Anisotropic Rabi model: which of two sectors lies lower

A doublet (σz = ±1, σ₊ = σ₋† = |↑⟩⟨↓|) couples to an untruncated oscillator a. In units of a's quantum,
H = a†a + 1.5σz + 0.2(aσ₊ + a†σ₋) + 0.4(a†σ₊ + aσ₋).
E₁ is the lowest energy among the states that H connects to |0,↓⟩ (no quanta), and E₂ the same for |0,↑⟩. Enclose E₂ − E₁.

Bounds are rounded outwards (lower ones down, upper ones up), and pivots are rounded down. Gaps come from the printed numbers.

First sector. aσ₊ annihilates |0,↓⟩, and a†σ₊ and a†σ₋ alternately generate |0,↓⟩, |1,↑⟩, |2,↓⟩, |3,↑⟩, |4,↓⟩, …. In this chain d(n) = ⟨n|H|n⟩ and β(n) = ⟨n−1|H|n⟩², counting sites from 0.
|2j,↓⟩: d(2j) = 2j − 1.5, β(2j) = 0.04(2j).
|2j+1,↑⟩: d(2j+1) = (2j+1) + 1.5 = 2j + 2.5, β(2j+1) = 0.16(2j+1).
Thus d = −1.5, 2.5, 0.5, 4.5, 2.5, 6.5, 4.5, 8.5, … and β = 0, 0.16, 0.08, 0.48, 0.16, 0.8, 0.24, 1.12, ….

Second sector. aσ₋ annihilates |0,↑⟩, and a†σ₋ and a†σ₊ alternately generate |0,↑⟩, |1,↓⟩, |2,↑⟩, |3,↓⟩, |4,↑⟩, ….
|2j,↑⟩: d(2j) = 2j + 1.5, β(2j) = 0.16(2j).
|2j+1,↓⟩: d(2j+1) = (2j+1) − 1.5 = 2j − 0.5, β(2j+1) = 0.04(2j+1).
Thus d = 1.5, −0.5, 3.5, 1.5, 5.5, 3.5, 7.5, 5.5, … and β = 0, 0.04, 0.32, 0.12, 0.64, 0.2, 0.96, 0.28, ….

In the first sector, ψ = (10, −1) has Σψ² = 101 and Σdψ² = −150 + 2.5 = −147.5, and the links subtract 2(10√0.16) ≥ 8, so ⟨H⟩ ≤ (−147.5 − 8)/101 ≤ −1.539. For any weight q > 0, a link can lower the energy by at most qψ(n)² + (β/q)ψ(n−1)², by a completed square. So H ≥ diag R, with R(n) = d(n) − q(n) − β(n+1)/q(n+1) and q(0) = 0. In the second sector, q(2j) = 0.8(2j) and q(2j+1) = 0.625(2j+1) give
R(2j) = 2j + 1.5 − 0.8(2j) − 0.064 = 0.4j + 1.436,
R(2j+1) = 2j − 0.5 − 0.625(2j+1) − 0.2 = 0.75j − 1.325.
Beyond site 3, R(n) ≥ R(5) = 0.175 ≥ x = −0.6, so there the pivots of H − x, eliminated inwards by p(n) = d(n) − x − β(n+1)/p(n+1), are at least q(n). From q(4) = 3.2, rounding down:
p(3): 2.1 − 0.64/3.2 → 1.9
p(2): 4.1 − 0.12/1.9 → 4.036
p(1): 0.1 − 0.32/4.036 → 0.02
p(0): 2.1 − 0.04/0.02 → 0.1
All are positive, so E₂ ≥ −0.6 > −1.539 ≥ E₁.

Conversely, for E₂, ψ = (5, −50, 7, −1) has Σψ² = 2575 and Σdψ² = 37.5 − 1250 + 171.5 + 1.5 = −1039.5, and the links subtract 2(250√0.04 + 350√0.32 + 7√0.12) ≥ 500.8, so ⟨H⟩ ≤ (−1039.5 − 500.8)/2575 ≤ −0.598. For E₁, q(2j) = 0.8(2j) and q(2j+1) = 0.8(2j+1) give
R(2j) = 2j − 1.5 − 0.8(2j) − 0.2 = 0.4j − 1.7,
R(2j+1) = 2j + 2.5 − 0.8(2j+1) − 0.05 = 0.4j + 1.65.
Beyond site 3, R(n) ≥ R(4) = −0.9 ≥ x = −1.541, and from q(4) = 3.2:
p(3): 6.041 − 0.16/3.2 → 5.991
p(2): 2.041 − 0.48/5.991 → 1.96
p(1): 4.041 − 0.08/1.96 → 4
p(0): 0.041 − 0.16/4 → 0.001
Hence 0.939 ≤ E₂ − E₁ ≤ −0.598 + 1.541 = 0.943.

With more digits, and the two gaps' sum relative to the splitting of about 0.942:
last site kept | E₁ | E₂ | both gaps/splitting | decided | time
1 | [−1.54010, −1.53960] | [−0.72, −0.51] | 0.22 | yes | 5 ms
2 | [−1.540035, −1.539992] | [−0.5984, −0.5971] | 0.0014 | yes | 6 ms
3 | [−1.54000811, −1.54000797] | [−0.59837, −0.59825] | 1.3e-4 | yes | 5 ms
4 | [−1.5400080870, −1.5400080812] | [−0.59830865, −0.59830800] | 7.0e-7 | yes | 5 ms
So 0.94169943 ≤ E₂ − E₁ ≤ 0.94170009 from the last row, against 1 without the coupling. The last row's upper states have ⟨a†a⟩ ≈ 0.0103 and ⟨σz⟩ ≈ −0.980, against ⟨a†a⟩ ≈ 1.01 and ⟨σz⟩ ≈ −0.944 (uncertified).

With the couplings scaled by λ:
λ | E₂ − E₁
0.25 | [0.996, 0.997]
0.5 | [0.985, 0.986]
0.75 | [0.966, 0.967]
1 | [0.941, 0.942]
1.25 | [0.910, 0.911]
1.5 | [0.873, 0.874]
2 | [0.783, 0.784]